Testing 15 moments of five fermion modes

The c are fermion operators, and n = c†c. Does any state have these means?
  (a) ⟨n₁⟩ = 0.76, ⟨n₂⟩ = 0.32, ⟨n₄⟩ = 0.16, ⟨n₅⟩ = 0.88, ⟨n₁n₂⟩ = 0.08, ⟨n₁n₄⟩ = 0.08, ⟨n₂n₄⟩ = 0.12, ⟨n₂n₅⟩ = 0.24, ⟨n₄n₅⟩ = 0.04, ⟨c†₁c₅⟩ = 0.04, ⟨n₂c†₁c₅⟩ = −0.16, ⟨n₄c†₁c₅⟩ = −0.26, ⟨c†₁c†₃c₄c₂⟩ = 0.16, ⟨c†₁c†₅c₄c₂⟩ = −0.16, ⟨c†₂c†₄c₅c₃⟩ = 0.16
  (b) ⟨n₁⟩ = 1, ⟨n₂⟩ = 0.55, ⟨n₄⟩ = 0.6, ⟨n₅⟩ = 0.5, ⟨n₁n₂⟩ = 0.45, ⟨n₁n₄⟩ = 0.6, ⟨n₂n₄⟩ = 0.3, ⟨n₂n₅⟩ = 0.25, ⟨n₄n₅⟩ = 0.15, ⟨c†₁c₅⟩ = 0, ⟨n₂c†₁c₅⟩ = −0.4, ⟨n₄c†₁c₅⟩ = 0.1, ⟨c†₁c†₃c₄c₂⟩ = 0.15, ⟨c†₁c†₅c₄c₂⟩ = −0.15, ⟨c†₂c†₄c₅c₃⟩ = 0
  (c) ⟨n₁⟩ = 0.3, ⟨n₂⟩ = 0.7, ⟨n₄⟩ = 0.55, ⟨n₅⟩ = 0.75, ⟨n₁n₂⟩ = 0.05, ⟨n₁n₄⟩ = 0.3, ⟨n₂n₄⟩ = 0.25, ⟨n₂n₅⟩ = 0.65, ⟨n₄n₅⟩ = 0.3, ⟨c†₁c₅⟩ = 0, ⟨n₂c†₁c₅⟩ = 0.1, ⟨n₄c†₁c₅⟩ = 0, ⟨c†₁c†₃c₄c₂⟩ = 0.2, ⟨c†₁c†₅c₄c₂⟩ = 0, ⟨c†₂c†₄c₅c₃⟩ = 0
  (d) ⟨n₁⟩ = 0.85, ⟨n₂⟩ = 0.6, ⟨n₄⟩ = 0.45, ⟨n₅⟩ = 0.55, ⟨n₁n₂⟩ = 0.2, ⟨n₁n₄⟩ = 0.3, ⟨n₂n₄⟩ = 0.1, ⟨n₂n₅⟩ = 0.15, ⟨n₄n₅⟩ = 0.3, ⟨c†₁c₅⟩ = 0.3, ⟨n₂c†₁c₅⟩ = 0, ⟨n₄c†₁c₅⟩ = 0.1, ⟨c†₁c†₃c₄c₂⟩ = −0.05, ⟨c†₁c†₅c₄c₂⟩ = −0.05, ⟨c†₂c†₄c₅c₃⟩ = −0.3

(a) For A = x₁·c†₁c₄c₂ + x₂·n₂c₅ + x₃·n₄c₃ + x₄·c†₅c₄c₂ with real x, every state has ⟨A†A + AA†⟩ = xᵀMx ≥ 0 (the T2 condition). Here Mᵢⱼ is the real part of ⟨Oᵢ†Oⱼ + OⱼOᵢ†⟩, for the operators O in A. The given means are real, so the adjoint of each operator has the same mean:
  M₁₁ = ⟨n₁⟩ − ⟨n₁n₂⟩ − ⟨n₁n₄⟩ + ⟨n₂n₄⟩; M₁₂ = ⟨c†₁c†₅c₄c₂⟩; M₁₃ = ⟨c†₁c†₃c₄c₂⟩; M₁₄ = ⟨c†₁c₅⟩ − ⟨n₂c†₁c₅⟩ − ⟨n₄c†₁c₅⟩
  M₂₂ = ⟨n₂⟩; M₂₃ = 0; M₂₄ = 0
  M₃₃ = ⟨n₄⟩; M₃₄ = −⟨c†₂c†₄c₅c₃⟩
  M₄₄ = ⟨n₅⟩ + ⟨n₂n₄⟩ − ⟨n₂n₅⟩ − ⟨n₄n₅⟩
With the given numbers, M = [[0.72, −0.16, 0.16, 0.46], [−0.16, 0.32, 0, 0], [0.16, 0, 0.16, −0.16], [0.46, 0, −0.16, 0.72]]. No principal 2 × 2 minor is negative. Completing squares,
  50xᵀMx = 4(−x₁ + 2x₂)² + 8(x₁ + x₃ − x₄)² + (1/24)(24x₁ + 31x₄)² − (289/24)x₄².

The squared forms are independent, so a negative coefficient makes xᵀMx negative for some x, and no state has these means. For example, A = −2n₄c₃ + c†₁c₄c₂ − c†₅c₄c₂ demands ⟨n₁⟩ + 4⟨n₄⟩ + ⟨n₅⟩ − 2⟨c†₁c₅⟩ − ⟨n₁n₂⟩ − ⟨n₁n₄⟩ + 2⟨n₂n₄⟩ − ⟨n₂n₅⟩ − ⟨n₄n₅⟩ + 2⟨n₂c†₁c₅⟩ + 2⟨n₄c†₁c₅⟩ − 4⟨c†₁c†₃c₄c₂⟩ − 4⟨c†₂c†₄c₅c₃⟩ ≥ 0, but 0.76 + 4·0.16 + 0.88 − 2·0.04 − 0.08 − 0.08 + 2·0.12 − 0.24 − 0.04 + 2·(−0.16) + 2·(−0.26) − 4·0.16 − 4·0.16 = −0.12.

(b) With the given numbers, M = [[0.25, −0.15, 0.15, 0.3], [−0.15, 0.55, 0, 0], [0.15, 0, 0.6, 0], [0.3, 0, 0, 0.4]]. Completing squares,
  20xᵀMx = (3/4)(x₁ + 4x₃)² + (1/2)(3x₁ + 4x₄)² + (1/11)(−3x₁ + 11x₂)² − (47/44)x₁².

No state has these means: A = n₂c₅ − n₄c₃ + 3c†₁c₄c₂ − 2c†₅c₄c₂ demands 9⟨n₁⟩ + ⟨n₂⟩ + ⟨n₄⟩ + 4⟨n₅⟩ − 12⟨c†₁c₅⟩ − 9⟨n₁n₂⟩ − 9⟨n₁n₄⟩ + 13⟨n₂n₄⟩ − 4⟨n₂n₅⟩ − 4⟨n₄n₅⟩ + 12⟨n₂c†₁c₅⟩ + 12⟨n₄c†₁c₅⟩ − 6⟨c†₁c†₃c₄c₂⟩ + 6⟨c†₁c†₅c₄c₂⟩ − 4⟨c†₂c†₄c₅c₃⟩ ≥ 0, but 9 + 0.55 + 0.6 + 4·0.5 − 9·0.45 − 9·0.6 + 13·0.3 − 4·0.25 − 4·0.15 + 12·(−0.4) + 12·0.1 − 6·0.15 + 6·(−0.15) = −0.4.

(c) With the given numbers, M = [[0.2, 0, 0.2, −0.1], [0, 0.7, 0, 0], [0.2, 0, 0.55, 0], [−0.1, 0, 0, 0.05]]. Completing squares,
  20xᵀMx = 14x₂² + (−2x₁ + x₄)² + (1/11)(4x₁ + 11x₃)² − (16/11)x₁².

No state has these means: A = −n₄c₃ + 2c†₁c₄c₂ + 2c†₅c₄c₂ demands 4⟨n₁⟩ + ⟨n₄⟩ + 4⟨n₅⟩ + 8⟨c†₁c₅⟩ − 4⟨n₁n₂⟩ − 4⟨n₁n₄⟩ + 8⟨n₂n₄⟩ − 4⟨n₂n₅⟩ − 4⟨n₄n₅⟩ − 8⟨n₂c†₁c₅⟩ − 8⟨n₄c†₁c₅⟩ − 4⟨c†₁c†₃c₄c₂⟩ + 4⟨c†₂c†₄c₅c₃⟩ ≥ 0, but 4·0.3 + 0.55 + 4·0.75 − 4·0.05 − 4·0.3 + 8·0.25 − 4·0.65 − 4·0.3 − 8·0.1 − 4·0.2 = −0.05.

(d) With the given numbers, M = [[0.45, −0.05, −0.05, 0.2], [−0.05, 0.6, 0, 0], [−0.05, 0, 0.45, 0.3], [0.2, 0, 0.3, 0.2]]. Completing squares,
  20xᵀMx = (1/12)(−x₁ + 12x₂)² + (2x₁ + 3x₃ + 2x₄)² + (1/708)(59x₁ − 84x₃)² − (588/59)x₃².

No state has these means: A = n₄c₃ + c†₁c₄c₂ − 2c†₅c₄c₂ demands ⟨n₁⟩ + ⟨n₄⟩ + 4⟨n₅⟩ − 4⟨c†₁c₅⟩ − ⟨n₁n₂⟩ − ⟨n₁n₄⟩ + 5⟨n₂n₄⟩ − 4⟨n₂n₅⟩ − 4⟨n₄n₅⟩ + 4⟨n₂c†₁c₅⟩ + 4⟨n₄c†₁c₅⟩ + 2⟨c†₁c†₃c₄c₂⟩ + 4⟨c†₂c†₄c₅c₃⟩ ≥ 0, but 0.85 + 0.45 + 4·0.55 − 4·0.3 − 0.2 − 0.3 + 5·0.1 − 4·0.15 − 4·0.3 + 4·0.1 + 2·(−0.05) + 4·(−0.3) = −0.4.